Josephson array at offset charge 1/2 on the chain: moment bootstrap

On the infinite chain, each site has a phase θ and an integer charge n = −i∂/∂θ. A site has 2 neighbours. With ν = n − 1/2 and θ_ij = θ_i − θ_j,
H = ½ Σ ν_i² − (1/8) Σ_⟨ij⟩ cos θ_ij.
Bound the ground-state energy per site, e.

Bounds and proved ranges are rounded outwards (lower ends down, upper ends up). Gaps come from the rounded bounds.

A first lower bound is an uncertainty relation. Let C + iS = (1/8) Σ_j exp i(θ − θ_j) around a site, so that C² + S² ≤ 1/16. For A = ν − i(0.9)S, A†A ≥ 0 reads ν² ≥ 0.9C − 0.81S². A site's energy is at least ½ν² − ½C ≥ 0.405C² − 0.05C − 0.0253125, so e ≥ −0.027. Using instead ν² ≥ 1/4 and C ≤ 1/4 gives 0.

Trial states give the upper bounds 0.0897 from a mean-field product with ⟨n⟩ = 0.50 and |⟨exp iθ⟩| = 0.56; 0.0834 from a product of clusters of 4 sites; 0.0821, 0.0807, 0.0803 and 0.0803 from matrix-product states of bond dimension 2, 4, 8 and 12.

The bootstrap works with the moments of a large periodic lattice's ground state, which stays a ground state when averaged over the space group, complex conjugation, the global phase and (θ, ν) → (−θ, −ν). Let 1 be a neighbour of site 0, with a prime for another such neighbour, and average over the choices. Products are Weyl-ordered. Then
e = ½⟨ν²⟩ − (1/8)⟨cos(θ₀ − θ₁)⟩.
Minimizing this under constraints that the ground state obeys gives a lower bound. For any operators O, the matrix ⟨O†O′⟩ is positive (positivity), and ⟨[H, O]⟩ = 0 (stationarity). As no O can lower the energy, the matrix G(O, O′) = ½⟨O†[H, O′] + O′†[H, O]⟩ is positive too (stability). For example,
⟨[H, ν₀ exp i(θ₀ − θ₁)]⟩ = −1/16 − (1/16)⟨cos(θ₁ − θ₁′)⟩ − ⟨ν₀ν₁ cos(θ₀ − θ₁)⟩ + ⟨ν₀² cos(θ₀ − θ₁)⟩ + (1/16)⟨cos(2θ₀ − 2θ₁)⟩ + (1/16)⟨cos(2θ₀ − θ₁ − θ₁′)⟩ = 0
G(ν, ν) = (1/8)⟨cos(θ₀ − θ₁)⟩
G(exp(iθ), exp(iθ)) = 1/2
G(ν exp(iθ), ν exp(iθ)) = 1/8 + (3/2)⟨ν²⟩ + (1/8)⟨cos(θ₀ − θ₁)⟩
G(exp(iθ), ν exp(iθ)) = 1/4 + ⟨ν²⟩

The first rung is positivity for the operators 1, ν₀, and ν_j and exp ±iθ_0j for the 2 neighbours j of site 0. Later rungs add stationarity and stability, which grow with the moments in use, and these groups of operators (not counting any that the first rung has):
phases (15 operators): exp iθ within seven steps
far (24 operators): ν and exp iθ_ij on bonds with an end within four steps
two-step (6 operators): exp iθ_ik for two-step paths ijk that contain site 0
doubles (18 operators): exp 2iθ_ij on bonds with an end within two steps, and exp ±i(θ_ji + θ_jk) for paths ijk that contain site 0
kicks (38 operators): exp iθ_i times 1, ν_i, ν_j or exp iθ_ij on the same bonds
currents (24 operators): ν_i exp ±iθ_ij there
integers: ⟨O†N(N − 1)O′⟩ is positive for phase factors O, as N = n₀ or n₀ + n_j is a whole number
Each dual certificate is checked in interval arithmetic. Its residual is controlled by a priori bounds from ⟨ν²⟩ ≤ 0.51, which holds because e is at most the energy of n = 0.

Each row keeps the earlier constraints. Where there was a choice, the first column shows the gap that each candidate would leave, and the best was taken. Gaps to 0.0803 are relative to the best trial state's gain over the state n = 0, which is 1/8 − 0.0803 = 0.0447.
gap if added | added | moments | largest matrix | e ≥ | gap | seconds (other candidates excluded)
– | first rung | 7 | 8 | −0.0211 | 227% | 0.01
phases 227%, far 220%, two-step 217%, doubles 207%, kicks 199%, currents 201%, integers 83%, stationarity 227%, stability 227% | integers | 21 | 8 | 0.0431 | 83% | 0.02
phases 83%, far 74%, two-step 75%, doubles 63%, kicks 23%, currents 30%, stationarity 81%, stability 83% | kicks | 100 | 38 | 0.0699 | 23% | 0.05
phases 23%, far 23%, two-step 23%, doubles 23%, currents 18%, stationarity 21%, stability 19% | currents | 129 | 38 | 0.0723 | 18% | 0.06
phases 17%, far 18%, two-step 18%, doubles 17%, stationarity 18%, stability 18% | phases | 145 | 46 | 0.0725 | 17% | 0.08
far 17%, two-step 17%, doubles 17%, stationarity 17%, stability 17% | two-step | 175 | 46 | 0.0726 | 17% | 0.09
far 17%, doubles 17%, stationarity 17%, stability 17% | stability | 389 | 46 | 0.0729 | 17% | 0.2
far 16%, doubles 16%, stationarity 16% | stationarity | 389 | 46 | 0.0732 | 16% | 0.3
far 16%, doubles 15% | doubles | 529 | 56 | 0.0734 | 15% | 0.6
– | far | 668 | 80 | 0.0741 | 14% | 1
The last rung has 63 stationarity equations. Its gap is 197% without integers, 17% without currents, 16% without doubles, 15% without far, 15% without stability, 15% without two-step, 15% without kicks, 15% without stationarity and still 14% without phases.

Some optimal moments of the first and last rungs follow. They are uncertified, and quantities at an optimum use their unrounded values. Extremizing a moment on the last rung, with the energy held below the best trial state's, proves a range for it. A dash marks a first-rung moment that isn't in e.
moment | first rung | last rung | proved range
⟨ν²⟩ | 0.035 | 0.257 | 0.253 to 0.274
⟨cos(θ₀ − θ₁)⟩ | 0.307 | 0.434 | 0.371 to 0.454
⟨ν₀ν₁⟩ | – | −0.09 | −0.16 to 0.01
⟨cos(2θ₀ − 2θ₁)⟩ | – | 0.003 | −0.021 to 0.059
At the last optimum, G(exp(iθ), ν exp(iθ))² ≤ G(exp(iθ), exp(iθ)) G(ν exp(iθ), ν exp(iθ)) reads 0.507² ≤ 0.500 × 0.565. In all, 0.0741 ≤ e ≤ 0.0803.

With integers, kicks, currents, phases and two-step added, at other Josephson couplings:
factor | e ≥ | trial state's e | ⟨ν²⟩
1/4 | 0.1126 | 0.1148 | 0.2499 to 0.2576
1/2 | 0.0997 | 0.1039 | 0.249 to 0.268
2 | 0.012 | 0.027 | 0.25 to 0.36
4 | −0.125 | −0.101 | 0.26 to 0.49